Two-electron density-matrix bounds for quartet CrN, (9e, 9o)

The bond length is set to 1.53 Å. H is the Coulomb Hamiltonian of 9 electrons in the 9 natural orbitals of a ⁴A₂ CASSCF/cc-pVDZ solution, with 11 inner orbitals (7 a₁, 2 b₁, 2 b₂) kept full. This finite model is defined by its integrals in double precision, and its lower bounds say nothing about the continuum.

Orbitals (C2v labels; main atomic weights):
1 (a₁): σ; N 2p 57%, Cr 3d 41%
2 (b₁), 3 (b₂): π; N 2p 59%, Cr 3d 40%
4 (a₁): Cr 4sσ
5 (a₁), 6 (a₂): Cr 3dδ
7 (b₁), 8 (b₂): π*; Cr 3d 58%, N 2p 40%
9 (a₁): σ*; Cr 3d 46%, N 2p 39%

The determinant Φ with occupations |222111000⟩ and unpaired spins up lies at −1097.5548 hartree. E is H's lowest quartet eigenvalue, in millihartree (mEh) from there, and −E will be called the correlation energy. How closely does each positivity condition bound E, and what does it forbid?

Energy bounds are rounded outwards (lower ones down, upper ones up). The gaps and percentages that follow come from the printed numbers, and are rounded down where marked ≥.

⟨H⟩ is linear in the one- and two-electron density matrices (the moments), so its minimum under conditions that every state obeys is a lower bound, here certified in interval arithmetic. The minimizing moments are called the optimum. With annihilators a, occupations n = a†a and their total N, ⟨B†B⟩ ≥ 0 for any linear combination B of monomials aa (D), a†a† (Q) or a†a (G). For aaa (T1) or a†aa (T2), the three-electron terms cancel in ⟨B†B + BB†⟩ ≥ 0. With S_z = S = 3/2, the sum rules are ⟨X(N↑ − 6)⟩ = ⟨X(N↓ − 3)⟩ = ⟨XS₊⟩ = 0 for X = 1 or a†a. They fix 15 ↑↑, 18 ↑↓ and 3 ↓↓ electron pairs, and 3, 18 and 15 hole pairs. The 1,279 distinct moments fill blocks of these sizes.
operators | A₁ | A₂ | B₁ | B₂
D, Q, ΔS_z = 0 | 25 | 16 | 20 | 20
D, Q, ΔS_z = ±1 | 8 | 8 | 10 | 10
G, ΔS_z = 0 | 50 | 32 | 40 | 40
G, ΔS_z = ±1 | 25 | 16 | 20 | 20
T1, ΔS_z = ±1/2 | 80 | 80 | 82 | 82
T1, ΔS_z = ±3/2 | 16 | 24 | 22 | 22
T2, ΔS_z = ±1/2 | 276 | 249 | 264 | 264
T2, ΔS_z = ±3/2 | 80 | 80 | 82 | 82

H couples Φ by V = 30 mEh to a function with occupations |212111100⟩ that lies Δ = 158 above it, so those two alone reach about Δ/2 − √(V² + Δ²/4) = −5.5. Full CI (1,472 ⁴A₂ functions) gives a state Ψ with the leading weights |222111000⟩ 0.779, |212111100⟩ 0.024, |221111010⟩ 0.024, |211111110⟩ 0.023, |202111200⟩ 0.021, |220111020⟩ 0.021 and occupations 1.877, 1.855, 1.855, 1.002, 0.999, 0.999, 0.146, 0.146, 0.121. Ψ proves E ≤ −265.12 and is numerically exact, so a lower bound's gap to that is its own slack. Among cheaper upper bounds, CISD (154 functions) gives −219, CISDT (610 functions) gives −233 and CISDTQ (1,165 functions) gives −259.1, with excitations counted by orbital occupations.

In the ladder, Pauli caps each spin orbital at one electron. An eigenvalue is the least value of a condition's mean square over B with coefficients of norm 1, and the last column has those below −10⁻⁵ of the next two conditions, at each optimum.
conditions | E ≥ | gap | gap over −E | seconds | eigenvalues
D | −5262 | 4996.88 | 1885% | 2.0 | Q −1.8, G −6.6
D+Pauli | −5222 | 4956.88 | 1870% | 1.7 | Q −1.0, G −5.5
DQ | −2031 | 1765.88 | 666% | 2.3 | G −1.8, T1 −0.47
DG | −288.6 | 23.48 | 8.9% | 2.1 | Q −0.047, T1 −0.049
DQG | −284.72 | 19.60 | 7.4% | 2.3 | T1 −0.013, T2 −0.020
DQG+T1 | −280.05 | 14.93 | 5.6% | 4.9 | T2 −0.012
DQG+T2 | −269.16 | 4.04 | 1.5% | 30 | T1 −0.00004
DQG+T1+T2 | −269.16 | 4.04 | 1.5% | 32 | –

The D+Pauli optimum violates Q, for example on orbitals 5, 6 [Cr 3dδ]. For B = a†₅↑a†₆↑, B†B = (1−n₅↑)(1−n₆↑) = 1 − n₅↑ − n₆↑ + n₅↑n₆↑ has the mean 0.001 in Ψ, but −1.000 in that optimum. In all, Q closes 64% of the D+Pauli gap. Imposing this inequality alone gives E ≥ −5165, or 1.8% of the gain from Q. All of Q on these 2 orbitals gives E ≥ −5163, or 1.8% of that gain.

The DQ optimum violates G, for example on orbitals 1 [σ], 5 [Cr 3dδ] and 9 [σ*]. Take B₁ = a†₉↑a₅↓ and B₂ = a†₁↑a₅↓.
rounded mean of | Ψ | DQ
B₁†B₁ = n₅↓(1−n₉↑) = n₅↓ − n₅↓n₉↑ | 0.011 | −0.004
B₂†B₂ = (1−n₁↑)n₅↓ = n₅↓ − n₁↑n₅↓ | 0.001 | −0.094
B₁†B₂ = −n₅↓a†₁↑a₉↑ | 0.000 | 0.271
The last column's −0.094 for B₂ is already impossible, and the cross term makes it worse. For B = B₁ − B₂, ⟨B†B⟩ = −0.004 − 0.094 − 2×0.271 = −0.640, against 0.012 in Ψ. In all, G closes 99% of the DQ gap. Imposing this 2×2 block alone gains next to nothing. All of G on these 3 orbitals gains next to nothing.

Q closes 17% of the DG gap. Its eigenvalue −0.047 at that optimum belongs to B = 0.53 a†₂↑a†₂↓ + 0.53 a†₃↑a†₃↓ + 0.53 a†₁↑a†₁↓ − 0.19 a†₂↑a†₇↓ + 0.19 a†₃↑a†₈↓ + …

The DQG optimum violates T1, for example on orbitals 2, 3 [π] and 8 [π*]. For B = a₈↓a₃↓a₂↓ (braces are anticommutators), {B†, B} = n₂↓n₃↓n₈↓ + (1−n₂↓)(1−n₃↓)(1−n₈↓) = 1 − n₂↓ − n₃↓ − n₈↓ + n₂↓n₃↓ + n₂↓n₈↓ + n₃↓n₈↓ has the mean 0.002 in Ψ, but −0.003 in that optimum. In all, T1 closes 24% of the DQG gap. Imposing this inequality alone gains next to nothing. All of T1 on these 3 orbitals gives E ≥ −284.65, or 1.5% of the gain from T1.

The DQG optimum violates T2, for example on orbitals 1 [σ], 2 [π], 7 [π*] and 9 [σ*]. Take B₁ = a†₇↓a₉↓a₉↑ and B₂ = a†₂↓a₉↑a₁↓.
rounded mean of | Ψ | DQG
{B₁†, B₁} = (1−n₇↓)n₉↑n₉↓ + n₇↓(1−n₉↑)(1−n₉↓) = n₇↓ − n₇↓n₉↑ − n₇↓n₉↓ + n₉↑n₉↓ | 0.0605 | 0.0761
{B₂†, B₂} = n₁↓(1−n₂↓)n₉↑ + (1−n₁↓)n₂↓(1−n₉↑) | 0.0354 | 0.0297
{B₁†, B₂} = −[n₉↑ + (1−n₉↑)]a†₂↓a†₉↓a₇↓a₁↓ = −a†₂↓a†₉↓a₇↓a₁↓ | 0.0419 | 0.0522
In the last column the cross term's size exceeds the Cauchy–Schwarz limit √(0.0761×0.0297) = 0.0475. For B = B₁ − 2B₂, ⟨B†B + BB†⟩ = 0.0761 + 4×0.0297 − 4×0.0522 = −0.0139, against 0.0345 in Ψ. In all, T2 closes 79% of the DQG gap. Imposing this 2×2 block alone gains next to nothing. All of T2 on these 4 orbitals gives E ≥ −284.42, or 1.9% of the gain from T2.

T2 closes 73% of the DQG+T1 gap. Its eigenvalue −0.012 at that optimum belongs to B = 0.37 n₉↑a₁↑ + 0.30 a†₇↑a₉↑a₂↑ − 0.30 a†₈↑a₉↑a₃↑ − 0.19 a†₁↓a₉↓a₉↑ − 0.19 n₇↓a₉↑ + …

The optima's moments, here and above, are uncertified. In this selection, n with no arrow counts both spins, and S is an orbital's spin.
rounded mean of | Ψ | DQG+T1+T2 | DQG+T1 | DQG | DQ
n₁ | 1.877 | 1.870 | 1.858 | 1.854 | 1.258
n₂, n₃ | 1.855 | 1.850 | 1.838 | 1.827 | 1.146
n₄ | 1.002 | 1.002 | 1.003 | 1.004 | 1.050
n₅, n₆ | 0.999 | 0.999 | 0.997 | 0.998 | 1.000
n₇, n₈ | 0.146 | 0.151 | 0.166 | 0.174 | 0.852
n₉ | 0.121 | 0.128 | 0.137 | 0.142 | 0.695
a†₇↑a†₇↓a₂↓a₂↑ | −0.155 | −0.158 | −0.173 | −0.178 | −0.177
a†₉↑a†₉↓a₁↓a₁↑ | −0.134 | −0.140 | −0.154 | −0.156 | −0.218
a†₇↑a†₇↓a₁↓a₁↑ | −0.017 | −0.018 | −0.018 | −0.022 | 0.001
S₅·S₆ | 0.249 | 0.249 | 0.248 | 0.249 | 0.159
S₄·S₅ | 0.246 | 0.245 | 0.244 | 0.239 | 0.066

So −269.16 ≤ E ≤ −265.12. CISD provably holds at least 219/284.72 ≥ 76.9% of the correlation energy by DQG, and 219/269.16 ≥ 81.3% by DQG+T1+T2.